Grand potential of free fermions on the square lattice with two types of bond at T = 1

The infinite square lattice has sites A and B in each cell (r₁,r₂). With a bare letter meaning cell 0, the bonds of type 1 are the translates of A–A(0,1) and A–B; those of type 2 are the translates of A–B(−1,0) and B–B(0,1). Spinless fermions hop with the one-particle matrix h, whose elements are −2 on type 1 and −1 on type 2, at zero chemical potential. With Boltzmann's constant 1, bound W = −T ln 2 − Ω, where Ω is the grand potential per site.

Bounds are rounded outwards (lower ones down, upper ones up), and the gaps between them come from the printed numbers.

Over h's eigenvalues ε, Ω = ⟨ε⟩/2 − T⟨ln 2cosh(ε/2T)⟩. So W is the mean of g(x) = ln cosh((1/2)√x) over the spectrum of x = h². As a sum of T ln(1 + x/ν²) over Matsubara frequencies ν, g has derivatives of alternating sign. The absolute entries of h map the site weights (3, 2) to (18, 13), at most 13/2 times as much, so x ≤ 169/4.

Summing the squares in a row of hᵏ gives the diagonal of h²ᵏ.
At A, h²: 3×2² + 1² = 13; h⁴: 13² + 2×6² + 2×4² + 2×3² + 2×2² = 299; h⁶: 2×49² + 40² + 23² + 2×14² + 4×10² + 2×8² + 2×7² + 4² + 2² = 7969; h⁸: 299² + 2×162² + 2×149² + 2×99² + 2×88² + 4×34² + 2×30² + 2×24² + 2×16² + 2×15² + 2×12² + 2×4² = 230239.
At B, h²: 2² + 3×1² = 7; h⁴: 7² + 2×6² + 2×3² + 2×2² + 2×1² = 149; h⁶: 40² + 3×23² + 2×14² + 4×8² + 2×7² + 4² + 2² + 2×1² = 3955; h⁸: 2×162² + 149² + 2×99² + 2×64² + 2×59² + 2×30² + 2×24² + 4×22² + 2×15² + 2×12² + 2×4² + 2×1² = 115105.

For k = 0, 1, …, the moments mₖ = ⟨xᵏ⟩ begin 1, 10, 224, 5962, 172672, 5275430, 167259224, 5448019874. The means of (169/4 − x)xᵏ begin 129/4, 397/2, 3502, 158445/2, 2019962, 111255387/2.

A Gauss, Radau or Lobatto rule replaces the spectrum by a few weighted nodes with the same moments up to order K, fixing none, one or both ends of x's range as nodes. The others are the roots of a polynomial that is orthogonal under the weight which vanishes at those ends. The rule integrates a Hermite interpolant of g, whose remainder has one sign, so rules with a node at 0 give lower bounds and the others upper bounds.
K = 1: Lobatto gives (129/169) g(0) + (40/169) g(169/4), so W ≥ 0.605.
   Gauss gives g(10), so W ≤ 0.930.
K = 2: Radau gives (31/56) g(0) + (25/56) g(112/5), so W ≥ 0.750.
   Radau gives 0.8935 g(794/129) + 0.10652 g(169/4) ≈ 0.561 + 0.273, so W ≤ 0.834.
K = 3: Lobatto gives 0.4970 g(0) + 0.4572 g(7004/397) + 0.04576 g(169/4) ≈ 0 + 0.650 + 0.117, so W ≥ 0.767.
   Gauss, from the roots of 62x² − 1861x + 4722, gives 0.7051 g(2.798) + 0.2949 g(27.22) ≈ 0.2223 + 0.5665, so W ≤ 0.789.
K = 4: Radau, from the roots of 2361x² − 97808x + 783271, gives 0.4265 g(0) + 0.38202 g(10.850) + 0.19149 g(30.577) ≈ 0 + 0.37830 + 0.39746, so W ≥ 0.7757.
   Radau, from the roots of 588298x² − 14878229x + 27693298, gives 0.6458 g(2.023) + 0.3304 g(23.27) + 0.02380 g(169/4) ≈ 0.1512 + 0.5705 + 0.0609, so W ≤ 0.7826.
K = 5: Lobatto, from the roots of x² − 35.684x + 230.44, gives 0.3955 g(0) + 0.35437 g(8.4667) + 0.2374 g(27.22) + 0.01273 g(169/4) ≈ 0 + 0.2887 + 0.4560 + 0.0326, so W ≥ 0.7773.
   Gauss, from the roots of 334055x³ − 16943316x² + 204011583x − 236448956, gives 0.5707 g(1.295) + 0.29884 g(16.713) + 0.13043 g(32.712) ≈ 0.0878 + 0.4087 + 0.2830, so W ≤ 0.7795.

Gaps are relative to the last row's midpoint, W ≈ 0.779, and some odd K are skipped.
K | W ≥ | W ≤ | gap/W
6 | 0.77828 | 0.77898 | 0.090%
7 | 0.77844 | 0.77868 | 0.031%
8 | 0.778542 | 0.778620 | 0.010%
10 | 0.7785721 | 0.7785811 | 0.0012%
12 | 0.7785753 | 0.7785765 | 0.00015%
13 | 0.77857558 | 0.77857596 | 4.9×10⁻⁵%
These rules and 20 exact moments took 0.08 s. The high-temperature series begins 5/4 − 7/6 + 2981/1440 − 22933/5040 ≈ −2.397, with growing terms from the second on. Over a range of T, K = 8 gives:
T | W ≥ | W ≤
4 | 0.296051 | 0.296052
2 | 0.521622 | 0.521623
1 | 0.778542 | 0.778620
1/2 | 0.9780 | 0.9816
1/4 | 1.097 | 1.118

The derivatives of ½√x tanh(√x/2T) and of √x alternate too. At K = 13, the first gives the energy −1.1231403 ≤ ⟨H − μN⟩ ≤ −1.1231353 per site, hence for the entropy s = (⟨H − μN⟩ − Ω)/T, 0.3485824 ≤ s ≤ 0.3485879. The second gives −1.273 ≤ Ω ≤ −1.241 at T = 0.